Freezing one spin at a time: a lower bound for a 12-site piece of the triangular lattice in the Hubbard model

The sites, with one orbital each, lie on a triangular grid:

   1
 2   3   4   5
       6   7   8   9
        10      11  12

The 19 nearest-neighbour bonds are 1–2–3–4–5, 6–7–8–9, 11–12, 1–3, 3–6, 4–6, 4–7, 5–7, 5–8, 6–10, 7–10, 8–11, 9–11 and 9–12. The Hamiltonian is H = −t Σ hᵢⱼ + Σ εᵢnᵢ + U Σ nᵢ↑nᵢ↓, where hᵢⱼ = Σσ (c†ᵢσ cⱼσ + h.c.) hops along a bond. Here t = 1 and U = 2, so energies are in units of t. The site energy εᵢ is 2 on site 12, and 0 elsewhere.

We bound E₀, the lowest energy of this finite lattice model with 12 electrons, from below using only 12×12 matrices.

Bounds are rounded outwards (lower ones down, upper ones up), unless marked “about”. Gaps and percentages come from the printed numbers.

The one-electron levels are −3.579, −2.443, −1.826, −0.761, −0.205, 1 (three times), 1.388, 1.692, 2 and 2.735, so 12 free electrons leave an open shell, with two in the three orbitals at 1. Minimizing the one-body part and the interaction separately gives about −15.63. From above, the best determinant found, which breaks spin symmetry with |n↑ − n↓| up to 0.60, gives −9.743 and a Lanczos vector of spin 0 over 853,776 determinants gives E₀ ≤ −10.288, a correlation energy of 0.545.

Every multiplet has a state with six electrons of each spin. Write H = H↑ + H↓, where H↑ has the up spins' one-body terms and half of the interaction. The down electrons don't move in H↑ (a Falicov–Kimball model), so its minimum is found by freezing them on six sites, raising those by 1, and filling the lowest six levels. H↓ has the same minimum. There are 924 patterns, in 490 symmetry classes, and all were bounded in interval arithmetic in 0.02 s. These are the lowest eight and the highest two. A bond is cut if just one of its ends holds a frozen electron.

frozen on | equivalent patterns | bonds cut | moving electrons there | energy ≥
{3, 6, 7, 8, 9, 12} | 2 | 12 | 1.64 | −5.9064
{1, 3, 6, 7, 8, 12} | 2 | 13 | 1.63 | −5.9014
{3, 7, 8, 9, 11, 12} | 1 | 9 | 1.77 | −5.8716
{6, 7, 8, 9, 11, 12} | 1 | 7 | 1.78 | −5.8626
{1, 4, 6, 7, 8, 12} | 2 | 13 | 1.63 | −5.8600
{3, 6, 7, 9, 11, 12} | 1 | 11 | 1.75 | −5.8593
{3, 4, 7, 8, 9, 12} | 2 | 12 | 1.66 | −5.8591
{4, 6, 7, 8, 9, 12} | 2 | 10 | 1.66 | −5.8589
{1, 4, 5, 8, 9, 10} | 4 | 12 | 2.59 | −4.9151
{1, 2, 4, 8, 9, 10} | 2 | 13 | 2.67 | −4.8823

With {3, 6, 7, 8, 9, 12} frozen, the filled levels are −3.036, −1.908, −1.501, −0.557, 0.097 and 1, and the next is 1.470. Before rounding, the filled levels add up to the table's first energy, so E₀ ≥ 2×(−5.9064) = −11.8128. That closes 71% of the distance from −15.63 to the upper bound and leaves 280% of the correlation energy.

Nothing yet makes the frozen and the moving electrons share one density, as the two spins do at Sᶻ = 0 in any multiplet. Adding Σ wᵢ(nᵢ↑ − nᵢ↓) to H↑ and subtracting it from H↓ leaves H unchanged, and keeps the halves mirror images. A moving electron now pays wᵢ and a frozen one −wᵢ. The table gives mean densities per spin and site for the pattern above, each rounded on its own, and tuned values of w, with w₁ = 0.

equivalent sites | frozen | moving | trial state | w
1, 2 | 0 | 0.94 | 0.45 | 0
3 | 1 | 0.33 | 0.50 | −0.03
4 | 0 | 0.61 | 0.53 | 0.05
5 | 0 | 0.62 | 0.52 | 0.02
6 | 1 | 0.34 | 0.49 | −0.03
7 | 1 | 0.30 | 0.45 | −0.09
8 | 1 | 0.32 | 0.55 | −0.04
9, 11 | 1/2 | 0.40 | 0.61 | −0.03
10 | 0 | 0.71 | 0.56 | 0.08
12 | 1 | 0.08 | 0.30 | −0.38

lowest patterns now | bonds cut | filled levels' sum ≥ | Σw over the pattern | energy ≥
{1, 4, 6, 8, 10, 12} | 14 | −5.7765 | −0.32 | −5.4565
{1, 4, 6, 7, 9, 11} | 13 | −5.5861 | −0.13 | −5.4561
{1, 2, 3, 5, 8, 10} | 9 | −5.4252 | 0.03 | −5.4552
{1, 4, 5, 8, 10, 12} | 13 | −5.7245 | −0.27 | −5.4545
{1, 4, 6, 9, 10, 11} | 12 | −5.4137 | 0.04 | −5.4537
{1, 3, 5, 8, 10, 12} | 13 | −5.8033 | −0.35 | −5.4533

So E₀ ≥ 2×(−5.4565) = −10.9130, and the gap shrinks by 59%, to 115% of the correlation energy. For other U and electron numbers N the same steps give:

U | N | a lowest pattern at w = 0 | bonds cut | E₀ ≥ | with tuned w | E₀ ≤ (determinant)
−4 | 12 | {1, 4, 5, 9, 10, 11} | 13 | −33.051 | −32.637 | −30.687
0.5 | 12 | {3, 7, 8, 9, 11, 12} | 9 | −14.591 | −14.350 | −14.124
4 | 12 | {1, 3, 6, 7, 8, 12} | 13 | −9.051 | −7.600 | −4.876
8 | 12 | {3, 5, 6, 7, 9, 12} | 13 | −5.856 | −4.035 | −1.494
16 | 12 | {3, 5, 6, 7, 9, 12} | 13 | −3.248 | −1.367 | 0.250
2 | 6 | {5, 10, 12} | 7 | −15.130 | −14.346 | −14.028
2 | 8 | {1, 2, 4, 12} | 8 | −15.618 | −14.990 | −14.385
2 | 10 | {1, 7, 8, 9, 12} | 10 | −14.766 | −13.959 | −13.212
2 | 14 | {3, 4, 5, 6, 7, 8, 12} | 8 | −8.365 | −6.852 | −5.678
2 | 16 | {3, 4, 5, 6, 7, 8, 10, 12} | 6 | −3.138 | −1.306 | −0.469
2 | 18 | {3, 4, 5, 6, 7, 8, 9, 11, 12} | 4 | 3.378 | 4.691 | 5.279